The saturation field of a Heisenberg magnet on an infinite chain of period four

Site i has spin sᵢ and spin vector Sᵢ (ħ = 1). H is the sum of h over all shifts of the site numbers by multiples of 4. When −BΣᵢ Sᵢᶻ is added, the fully polarized state is a ground state exactly when B ≥ B*. Enclose B* for
  (a) h = S₁·S₂ + S₂·S₃ + S₃·S₄ + S₄·S₅, with spin 3/2 on sites 1 and 3; 1/2 on sites 2 and 4
  (b) h = S₁·S₂ + 3S₂·S₃ + 3S₃·S₄ + 3S₄·S₅, with spin 1 on sites 1 and 2; 1/2 on sites 3 and 4
  (c) h = S₁·S₂ + S₂·S₃ + S₃·S₄ + S₄·S₅, with spin 1 on sites 1, 3 and 4; 2 on site 2
  (d) h = S₁·S₂ + S₂·S₃ + S₃·S₄ + S₄·S₅, with all spins 1

Bounds are rounded outwards (lower ones down, upper ones up). Percentages come from the rounded numbers as printed.

(a) Put nᵢ = sᵢ − Sᵢᶻ ≥ 0 and let J be the couplings. Counted from the polarized state, the energy is Σ Jnᵢnⱼ + Σ (B − Σⱼ Jsⱼ)nᵢ plus the transverse exchange. With |A|² = A†A, that exchange is the cross part of W/2, where
  W = |S₁⁺ + S₂⁺|² + |S₂⁺ + S₃⁺|² + |S₃⁺ + S₄⁺|² + |S₄⁺ + S₅⁺|² + translates.
The rest of W is Σ κᵢSᵢ⁻Sᵢ⁺, and Sᵢ⁻Sᵢ⁺ = nᵢ(2sᵢ + 1 − nᵢ) ≤ 2sᵢnᵢ. Both W and Σ Jnᵢnⱼ are nonnegative and can be dropped. So no number of flips lowers the energy once B ≥ Σⱼ Jsⱼ + κᵢsᵢ at every site:
site | Σⱼ Jsⱼ | κᵢ | field
1 | 1 | 1 + 1 = 2 | 4
2 | 3 | 1 + 1 = 2 | 4
3 | 1 | 1 + 1 = 2 | 4
4 | 3 | 1 + 1 = 2 | 4
So B* ≤ 4.

One magnon, made by Σ uᵢSᵢ⁻, lowers the energy if B < Σ Jsᵢsⱼ(uᵢ − uⱼ)²/Σ sᵢuᵢ². With u = (−1, 3, −1, 3) in every cell,
  B* ≥ [3·4²]/[3·1² + 3²] = 4. The bounds meet, so B* = 4.

(b) Now
  W = |S₁⁺ + S₂⁺|² + (9/11)|S₂⁺ + S₃⁺|² + (2/11)|4S₂⁺ + 3S₃⁺|² + 3|S₃⁺ + S₄⁺|² + (9/11)|S₄⁺ + S₅⁺|² + (2/11)|3S₄⁺ + 4S₅⁺|² + translates.
It is enough that B reach these fields:
site | Σⱼ Jsⱼ | κᵢ | field
1 | 5/2 | 1 + 9/11 + 32/11 = 52/11 | 159/22
2 | 5/2 | 1 + 9/11 + 32/11 = 52/11 | 159/22
3 | 9/2 | 9/11 + 18/11 + 3 = 60/11 | 159/22
4 | 9/2 | 3 + 9/11 + 18/11 = 60/11 | 159/22
So B* ≤ 159/22.

With u = (2, −2, 5, −5) in every cell,
  B* ≥ [4² + 3·7² + (3/4)·10²]/[2·2² + 5²] = 238/33 ≥ 7.2121.

Hence 7.2121 ≤ B* ≤ 7.2273, a gap of 0.21% of the lower bound.

(c) Now
  W = (1/12)|4S₁⁺ + 3S₂⁺|² + (1/12)|3S₂⁺ + 4S₃⁺|² + (1/6)|2S₃⁺ + 3S₄⁺|² + (1/6)|3S₄⁺ + 2S₅⁺|² + translates.
It is enough that B reach these fields:
site | Σⱼ Jsⱼ | κᵢ | field
1 | 3 | 4/3 + 2/3 = 2 | 5
2 | 2 | 3/4 + 3/4 = 3/2 | 5
3 | 3 | 4/3 + 2/3 = 2 | 5
4 | 2 | 3/2 + 3/2 = 3 | 5
So B* ≤ 5.

With u = (3, −2, 3, −2) in every cell,
  B* ≥ [6·5²]/[2·3² + 3·2²] = 5. The bounds meet, so B* = 5.

(d) Now
  W = |S₁⁺ + S₂⁺|² + |S₂⁺ + S₃⁺|² + |S₃⁺ + S₄⁺|² + |S₄⁺ + S₅⁺|² + translates.
It is enough that B reach these fields:
site | Σⱼ Jsⱼ | κᵢ | field
1 | 2 | 1 + 1 = 2 | 4
2 | 2 | 1 + 1 = 2 | 4
3 | 2 | 1 + 1 = 2 | 4
4 | 2 | 1 + 1 = 2 | 4
So B* ≤ 4.

With u = (1, −1, 1, −1) in every cell,
  B* ≥ [4·2²]/[4·1²] = 4. The bounds meet, so B* = 4.